Magnetization steps of spins 3/2 on an open chain of 7

All 7 sites have spin s = 3/2. H = Σ J Sᵢ·Sⱼ over 6 bonds:
J = 1 on 1–2, 2–3, 3–4, 4–5, 5–6, 6–7
Bound the lowest energy E(S) of each total spin. With M the total Sᶻ, which M are provably the ground state's in H − hM?

Bounds on E(S) are rounded outwards (lower ones down, upper ones up), and the largest ε is rounded up. Gaps, steps and percentages come from the printed numbers.

The polarized state has E(21/2) = 6×2.25 = 13.5. A magnon Σ uᵢS⁻ᵢ lowers this by ε if εuᵢ = Σⱼ J sⱼ(uᵢ − uⱼ). Here Σⱼ J sⱼ is 1.5 on {1,7} and 3 on {2…6}, which leads to ε(ε³ − (15/2)ε² + (27/2)ε − 27/8)(ε³ − (21/2)ε² + (63/2)ε − 189/8) = 0. The largest ε is the top root of ε³ − (21/2)ε² + (63/2)ε − 189/8, just under 5.703. With each spin split into 2s spins 1/2, magnons are bosons whose hard cores and SᶻSᶻ repulsion (J > 0) only raise the energy, so E(21/2 − k) ≥ 13.5 − 5.703k, and ε is the saturation field.

For S = 7/2, split H − M into solvable pieces, whose minima add up to a lower bound. S(A) sums the spins on the sites A, and a ⊗ b → c gives the sizes of two spins and of their sum. M′ is a piece's own M:
  0.5 S₁·S₂ − 0.5M′ is least at 3/2 ⊗ 3/2 → 0: 0.5×(−3.75) − 0.5×0 = −1.875; likewise S₆·S₇
  0.5 S₃·S₄ − 0.5M′ is least at 3/2 ⊗ 3/2 → 0: 0.5×(−3.75) − 0.5×0 = −1.875; likewise S₄·S₅
  0.5 S₂·S(1,3) − 0.5M′ is least at 3/2 ⊗ 3 → 3/2: 0.5×(−6) − 0.5×(3/2) = −3.75; likewise S₆·S(5,7)
  0.5 S₃·S(2,4) is least at 3/2 ⊗ 3 → 3/2: 0.5×(−6) = −3; likewise S₅·S(4,6)
Bonds in several pieces get their full J: 2×0.5 = 1 on 1–2, 2–3, 3–4 (and bonds equivalent by symmetry). The pieces' fields total 2×0.5 = 1 on every site. The sum is −2×1.875 − 2×1.875 − 2×3.75 − 2×3 = −21, so at M = S, E(S) ≥ −21 + S.

A moment bound minimizes ⟨H⟩ requiring only ⟨O†O⟩ ≥ 0 for spin polynomials O of a given degree (at degree 3, scalars and vectors on connected sites), and that S² acts as S(S+1) in the moments used. From degree 2 it also uses two facts about a sector's lowest state: ⟨[H, Sᵢ·Sⱼ×Sₖ]⟩ = 0, and ⟨[O, [H, O]]⟩ ≥ 0 for O = Σ c Sᵢ·Sⱼ. At S = 7/2 the sizes are 12 (<0.1 s), 135 (<0.1 s) and 265 (0.1 s) moments. Certified bounds on E(S), with the pieces retuned for each S:
S | multiplets | magnons ≥ | pieces ≥ | degree 1 ≥ | degree 2 ≥ | degree 3 ≥ | trial ≤
19/2 | 6 | 7.797 | 7.500 | 0.572 | 7.658 | 7.796 | 7.798
17/2 | 21 | 2.094 | 1.500 | −4.179 | 2.495 | 2.675 | 2.705
15/2 | 56 | −3.609 | −3.834 | −8.367 | −2.048 | −1.848 | −1.791
13/2 | 119 | −9.312 | −8.500 | −12.007 | −6.005 | −5.799 | −5.727
11/2 | 210 | −15.015 | −12.500 | −15.115 | −9.394 | −9.194 | −9.110
9/2 | 315 | −20.718 | −15.300 | −17.703 | −12.231 | −12.045 | −11.959
7/2 | 400 | −26.421 | −17.500 | −19.786 | −14.523 | −14.363 | −14.283
5/2 | 426 | −32.124 | −18.000 | −21.380 | −16.275 | −16.157 | −16.096
3/2 | 364 | −37.827 | −18.000 | −22.501 | −17.455 | −17.410 | −17.397
1/2 | 210 | −43.530 | −18.000 | −21.523 | −16.922 | −16.857 | −16.818

Relative to the spectrum's width, about 13.5 + 17.397 = 30.897, the worst gaps to the trial energies are 86% for magnons (at S = 1/2), 11% for pieces (at S = 11/2), 23% for degree 1 (at S = 19/2), 0.92% for degree 2 (at S = 11/2) and 0.28% for degree 3 (at S = 9/2).

M = S is lowest wherever its trial energy − hS is below the lower bound − hS′ of every other spin S′. That proves these steps below saturation:
  M = 3/2 between h = 0 and −16.157 + 17.397 = 1.24
  M = 5/2 between h = −16.096 + 17.41 = 1.314 and −14.363 + 16.096 = 1.733
  M = 7/2 between h = −14.283 + 16.157 = 1.874 and −12.045 + 14.283 = 2.238
  M = 9/2 between h = −11.959 + 14.363 = 2.404 and −9.194 + 11.959 = 2.765
  M = 11/2 between h = −9.11 + 12.045 = 2.935 and −5.799 + 9.11 = 3.311
  M = 13/2 between h = −5.727 + 9.194 = 3.467 and −1.848 + 5.727 = 3.879
  M = 15/2 between h = −1.791 + 5.799 = 4.008 and 2.675 + 1.791 = 4.466
  M = 17/2 between h = 2.705 + 1.848 = 4.553 and 7.797 − 2.705 = 5.092
  M = 19/2 between h = 7.798 − 2.675 = 5.123 and 13.5 − 7.798 = 5.702
The widest of these, at 1/7 of the full M, spans 22% of the saturation field. With the upper and lower bounds swapped, the same test shows that S = 1/2 is never lowest at any h ≥ 0. The graph is bipartite, so Lieb–Mattis gives S = 3/2 at h = 0 without any numerics.